The low levels of LiH₁₀¹²⁺ as a capped pentagonal prism

Nuclei 1–5 (charge 1) are at height z = 0.48, 0.68 from the z axis, at azimuths 0°, 72°, …, 288°; nuclei 6–10 (charge 1) are at height z = −0.48, 0.68 from the z axis, at azimuths 0°, 72°, …, 288°; nucleus 11 (charge 3) is at (0,0,1.12). They are held fixed. An electron in ℝ³, at distances r₁, …, r₁₁ from them, has H = −½Δ − 1/r₁ − … − 1/r₁₀ − 3/r₁₁ in atomic units. Which levels lie below −6.48, and in what order?

Bounds are rounded outwards (lower ones down, upper ones up). Gaps come from the printed bounds, as does the estimate's percentage error, which is rounded down.

The point group C₅v makes the sites within {1–5} and {6–10} equivalent. Its 4 symmetry sectors are named here by a function that belongs to each, about the centroid, (s) being the invariant one and φ the azimuth; (x,y) and (xy) are 2-fold. The second level of (s) is called 2(s). One s orbital on each of the 11 sites spans 3×(s), 2×(x,y) and 2×(xy), and the 33 p orbitals span 5×(s), 7×(x,y), 6×(xy) and 2×(sin 5φ).

Charge 3 alone has shells at −9/2, −9/8 and −1/2, and the others add −8.23 at its site. First-order perturbation theory within each shell is uncertified, and its states needn't resemble the true ones. Matched to each sector's levels by rank, it puts 1(s) near −12.65, 2(s) near −8.686, 1(x,y) near −6.849, 3(s) near −5.380, 4(s) near −4.100, 2(x,y) near −3.889 and 1(xy) near −3.621.

By Birman–Schwinger, the levels below −(3.6)²/2 are as many as the eigenvalues above 3.6 of Σ ZᵢPᵢₙ/n, where Zᵢ is site i's charge and Pᵢₙ projects on its shell n of Sturmians (hydrogen orbitals with exponent 3.6) in the inner product of −½Δ + 6.48. Past shell N, replacing 1/n by 0 can only lower that count, and by 1/(N+1) only raise it. The larger count is finite once 13/(N+1) < 3.6, from N = 3 on. Interval arithmetic gives these numbers of levels in each sector, and of states in all:
N | (s) | (x,y) | (xy) | others | states | time
2 | ≥1 | ≥0 | ≥0 | ≥0 | ≥1 | 20 ms
3 | 2–9 | 1–5 | 0–4 | 0 | 4–27 | 50 ms
4 | 2–5 | 1–2 | 0–1 | 0 | 4–11 | 60 ms
6 | 4 | 2 | 1 | 0 | 10 | 0.1 s
So exactly 10 states, not counting spin, lie below −6.48.

Moving the exponent from 3.6 until a count changes encloses each level E.
level | N=4 (0.3 s) | N=6 (0.4 s) | N=10 (3.1 s) | functions | last gap/(−E)
1(s) | [−14.4, −12.2] | [−13.61, −13.13] | [−13.46, −13.34] | 510 | 0.9%
2(s) | [−11.7, −9.4] | [−11.23, −10.76] | [−11.094, −11.001] | 510 | 0.8%
3(s) | [−9.30, −6.16] | [−8.78, −8.17] | [−8.62, −8.51] | 510 | 1%
4(s) | [−7.48, −5.63] | [−7.18, −6.96] | [−7.124, −7.099] | 510 | 0.4%
1(x,y) | [−9.89, −8.59] | [−9.75, −9.64] | [−9.731, −9.718] | 847 | 0.1%
2(x,y) | [−7.96, −5.38] | [−7.62, −7.36] | [−7.575, −7.554] | 847 | 0.3%
1(xy) | [−7.24, −5.10] | [−6.97, −6.78] | [−6.941, −6.927] | 843 | 0.2%
Of 14 pairs of levels in different sectors, these columns order 7, 13 and 14. N = 10 proves 1(s) < 2(s) < 1(x,y) < 3(s) < 2(x,y) < 4(s) < 1(xy).

The first excitation, to 2(s), costs between 2.24 and 2.46. The first-order estimate wrongly puts 4(s) below 2(x,y). The estimate −3.889 for 2(x,y) is at least 48% too high.

With all lengths times 0.5, N = 10 gives 1(s) in [−22.402, −22.376], 2(s) in [−16.324, −16.281], 1(x,y) in [−14.2700, −14.2623], 3(s) in [−10.371, −10.358], 2(x,y) in [−9.1804, −9.1706], 4(s) in [−9.511, −9.466] and 1(xy) in [−8.4614, −8.4565]. So on the way 2(x,y) crosses 4(s).